Frustrating spins 1 and 3/2 on a tetrahedron with a dangling site

Sites 1, 2, 3 have spin s = 3/2; sites 4, 5 have spin s = 1. H = Σ J Sᵢ·Sⱼ over 7 bonds:
J = 1 on 1–2, 1–4, 2–3, 3–4, 4–5
J = x on 1–3, 2–4
As x rises from 0, bound the first point x* at which the ground state's total spin changes.

Bounds are rounded outwards (lower ones down, upper ones up), and the intercepts and slopes of the states' lines are rounded up. Percentages come from the printed bounds.

Write H = A + xB. For x ≤ 0, Lieb–Mattis applies to the sublattices {1,3,5} and {2,4}, of spins 2×3/2 + 1 = 4 and 3/2 + 1 = 5/2, so S = 3/2. Let E be the lowest energy with S = 3/2, and F that of the other 6 sectors. Certified diagonalization (<0.1 s) gives, at x = 0:
S | multiplets | energy ≥ | slope ⟨B⟩ ≤
1/2 | 15 | −9.808 | 3.663
3/2 | 24 | −10.878 | 3.689
5/2 | 24 | −8.944 | 3.617
7/2 | 18 | −6.075 | 3.578
9/2 | 10 | −2.226 | 3.581
The 2 sectors left out have energy ≥ 2.629.

Split B into solvable pieces:
  S₁·S₃ ≥ −(3/2)×(3/2 + 1) = −3.75
  S₂·S₄ ≥ −1×(3/2 + 1) = −2.5
So B ≥ −3.75 − 2.5 = −6.25. By Weyl, F ≥ −9.808 − 6.25x while E's state at x = 0 gives E ≤ −10.877 + 3.689x, so x* ≥ 1.069/9.939 ≥ 0.107.

E and F are concave, so they lie above their chords and below their states' lines ⟨A⟩ + x⟨B⟩. The spin holds while one of E's lines is under F's chords, and has changed once one of F's lines is under E's chords. A coarse scan first finds the spin changed at x = 1, so start there.
x = 1: E ≥ −7.251 with line −1.399 − 5.85x, and F ≥ −7.751 (S = 1/2) with line −3.611 − 4.138x.
  −10.877 + 3.689x minus F's chord is −1.069 at 0 and 0.563 at 1, so x* ≥ 1×1.069/1.632 ≥ 0.65.
  −3.611 − 4.138x minus E's chord is 7.267 at 0 and −0.498 at 1, so x* ≤ 1×7.267/7.765 ≤ 0.94.
x = 0.8: E ≥ −7.96 with line −10.823 + 3.581x, and F ≥ −7.797 (S = 1/2) with line −8.075 + 0.349x.
  [0, 0.8] is safe: at worst, at 0.8, −7.958 < −7.797.
  −10.823 + 3.581x minus F's chord is −0.1612 at 0.8 and 0.509 at 1, so x* ≥ 0.8 + 0.2×0.1612/0.6702 ≥ 0.8481.
  −8.075 + 0.349x minus E's chord is 0.1642 at 0.8 and −0.475 at 1, so x* ≤ 0.8 + 0.2×0.1642/0.6392 ≤ 0.8514.
x = 0.853: E ≥ −7.7703 with line −10.8109 + 3.5648x, and F ≥ −7.7791 (S = 1/2) with line −8.0303 + 0.2946x.
  −10.8109 + 3.5648x minus F's chord is −0.16206 at 0.8 and 0.0089744 at 0.853, so x* ≥ 0.8 + 0.053×0.16206/0.1710344 ≥ 0.8502.
  −8.0303 + 0.2946x minus E's chord is 0.16538 at 0.8 and −0.0087062 at 0.853, so x* ≤ 0.8 + 0.053×0.16538/0.1740862 ≤ 0.8504.

So 0.8502 ≤ x* ≤ 0.8504. The width is 0.024% of the lower end, and Weyl's bound reached 13% of that end. To first order in x, S = 5/2 would cross at (−8.944 + 10.878)/(3.689 − 3.617) ≈ 26.9. Classical spins start to cant near 0.833. Further diagonalization finds a ground state with S = 1/2 at x = 0.853 and 1; S = 3/2 at x = 1.5, 2, 3, 5 and 10.